Low levels of a potential that changes its power, bounded by tangent power laws

In the continuum in three dimensions, H = −∇² + V(r) (ħ = 1, mass ½), with V(r) = 4√(1 + r). A level (n,ℓ) has n radial nodes and angular momentum ℓ. Bound (0,0), (0,1), (1,0), (0,2), (0,3), (2,0), (1,2), (1,3) and (3,0), with errors relative to each level's kinetic energy.

Bounds are rounded outwards (lower ones down, upper ones up). Errors and gaps come from the printed numbers.

Here V′ = 2/√(1 + r) is positive, and V″ = −1/(1 + r)^(3/2). If V is a convex function of h(r), each tangent c + a h lies below V and bounds every level from below, by min–max. Concavity gives upper bounds. Any contact radius t is valid. The tables round the best t, and give the tangent's a and c, the level in the potential a h, and the bound that results. Errors are measured from the middle of the node count's intervals, in the last table.

For h = −1/r, rV″ + 2V′ = (4 + 3r)/(1 + r)^(3/2) is positive, so V is convex in h. Then a = 2t²/√(1 + t) and c = 2(2 + 3t)/√(1 + t). The Coulomb levels give E ≥ c − 0.25a²/N², with N = n + ℓ + 1. This is best where t³V′ = 2t³/√(1 + t) equals 2N².
level | N | t | a | c | level of a h | lower | error
(0,0) | 1 | 1.13 | 1.7498 | 7.3863 | −0.7655 | 6.620 | 54%
(0,1) | 2 | 1.9 | 4.23973 | 9.0432 | −1.1235 | 7.91 | 30%
(1,0) | 2 | 1.9 | 4.23973 | 9.0432 | −1.1235 | 7.91 | 78%
(0,2) | 3 | 2.6 | 7.1257 | 10.3301 | −1.4104 | 8.91 | 20%
(0,3) | 4 | 3.2 | 9.993 | 11.320 | −1.560 | 9.76 | 15%
(2,0) | 3 | 2.6 | 7.1257 | 10.3301 | −1.4104 | 8.91 | 84%
(1,2) | 4 | 3.2 | 9.993 | 11.320 | −1.560 | 9.76 | 42%
(1,3) | 5 | 3.8 | 13.182 | 12.232 | −1.738 | 10.49 | 34%
(3,0) | 4 | 3.2 | 9.993 | 11.320 | −1.560 | 9.76 | 87%

For h = r², rV″ − V′ = −(2 + 3r)/(1 + r)^(3/2) is negative, so V is concave in h. Then a = 1/(t√(1 + t)) and c = (4 + 3t)/√(1 + t). The oscillator gives E ≤ c + M√a, with M = 4n + 2ℓ + 3. This is best where t³V′ = 2t³/√(1 + t) equals 0.5M².
level | M | t | a | c | level of a h | upper | error
(0,0) | 3 | 1.53 | 0.41091 | 5.4005 | 1.9231 | 7.324 | 24%
(0,1) | 5 | 2.2 | 0.2541 | 5.926 | 2.520 | 8.45 | 15%
(1,0) | 7 | 2.9 | 0.1746 | 6.431 | 2.925 | 9.36 | 29%
(0,2) | 7 | 2.9 | 0.1746 | 6.431 | 2.925 | 9.36 | 11%
(0,3) | 9 | 3.5 | 0.1347 | 6.835 | 3.303 | 10.14 | 8.7%
(2,0) | 11 | 4.1 | 0.1080 | 7.218 | 3.615 | 10.84 | 31%
(1,2) | 11 | 4.1 | 0.1080 | 7.218 | 3.615 | 10.84 | 21%
(1,3) | 13 | 4.6 | 0.09186 | 7.522 | 3.940 | 11.47 | 18%
(3,0) | 15 | 5.2 | 0.07723 | 7.872 | 4.169 | 12.05 | 32%

For h = √r, rV″ + V′/2 = 1/(1 + r)^(3/2) is positive, so V is convex in h. Then a = 4√t/√(1 + t) and c = 4/√(1 + t). By scaling, E ≥ c + ε a^(4/5), where ε is a node-count bound for −∇² + √r.
level | ε | t | a | c | level of a h | lower | error
(0,0) | 1.8333 | 1.38 | 3.04587 | 2.5928 | 4.4689 | 7.061 | 5.1%
(0,1) | 2.3004 | 2.1 | 3.2922 | 2.2718 | 5.9675 | 8.239 | 2.3%
(1,0) | 2.5506 | 2.6 | 3.39935 | 2.1082 | 6.7883 | 8.896 | 5.0%
(0,2) | 2.6575 | 2.8 | 3.4336 | 2.0520 | 7.1297 | 9.181 | 1.3%
(0,3) | 2.9544 | 3.4 | 3.516196 | 1.9069 | 8.0784 | 9.985 | 0.89%
(2,0) | 3.0511 | 3.6 | 3.5386 | 1.8650 | 8.3854 | 10.250 | 4.4%
(1,2) | 3.1203 | 3.8 | 3.5590 | 1.8257 | 8.6151 | 10.440 | 2.3%
(1,3) | 3.3575 | 4.3 | 3.60293 | 1.7375 | 9.3614 | 11.098 | 1.7%
(3,0) | 3.4521 | 4.6 | 3.62531 | 1.6903 | 9.6730 | 11.363 | 3.9%

For h = r, V″ = −1/(1 + r)^(3/2) is negative, so V is concave in h. Then a = 2/√(1 + t) and c = 2(2 + t)/√(1 + t). By scaling, E ≤ c + ε a^(2/3), where ε is a node-count bound for −∇² + r.
level | ε | t | a | c | level of a h | upper | error
(0,0) | 2.3382 | 1.44 | 1.28037 | 4.4045 | 2.7570 | 7.162 | 6.1%
(0,1) | 3.3613 | 2.2 | 1.118034 | 4.6957 | 3.6209 | 8.317 | 4.3%
(1,0) | 4.088 | 2.7 | 1.040 | 4.887 | 4.196 | 9.09 | 9.2%
(0,2) | 4.2482 | 2.8 | 1.0260 | 4.9247 | 4.3215 | 9.247 | 3.3%
(0,3) | 5.051 | 3.4 | 0.953463 | 5.1487 | 4.8931 | 10.042 | 2.7%
(2,0) | 5.5206 | 3.8 | 0.9129 | 5.295 | 5.195 | 10.49 | 9.9%
(1,2) | 5.6298 | 3.9 | 0.9035 | 5.331 | 5.262 | 10.60 | 7.0%
(1,3) | 6.3322 | 4.4 | 0.86066 | 5.508 | 5.729 | 11.24 | 5.9%
(3,0) | 6.7868 | 4.8 | 0.8305 | 5.647 | 5.996 | 11.65 | 11%

A validated node count gives the true levels. They are shown with the gap between the best bounds above, the uncertified kinetic energy and mean radius, and the local power 1 + rV″/V′ there:
level | E between | envelope gap | ⟨T⟩ | ⟨r⟩ | power
(0,0) | 7.1069 and 7.1070 | 11% | 0.897 | 1.45 | 0.70
(0,1) | 8.2662 and 8.2663 | 6.6% | 1.19 | 2.17 | 0.66
(1,0) | 8.9644 and 8.9645 | 14% | 1.36 | 2.73 | 0.63
(0,2) | 9.2001 and 9.2002 | 4.6% | 1.42 | 2.83 | 0.63
(0,3) | 9.9992 and 9.9993 | 3.5% | 1.61 | 3.44 | 0.61
(2,0) | 10.3240 and 10.3241 | 14% | 1.68 | 3.85 | 0.60
(1,2) | 10.4791 and 10.4792 | 9.3% | 1.72 | 3.92 | 0.60
(1,3) | 11.1297 and 11.1298 | 7.6% | 1.87 | 4.48 | 0.59
(3,0) | 11.4383 and 11.4384 | 15% | 1.93 | 4.89 | 0.58

Of the eight steps between these levels in order of energy, the envelopes prove (0,0) < (0,1), (0,1) < (1,0), (1,0) < (0,2), (0,2) < (0,3), (0,3) < (2,0), (1,2) < (1,3) and (1,3) < (3,0). Convexity in −1/r itself (Baumgartner–Grosse–Martin) puts (1,0) above (0,1) and (1,2) above (0,3), in fact by 0.70 and 0.48. Concavity in r² puts (1,0) below (0,2) and (2,0) below (1,2), in fact by 0.24 and 0.16.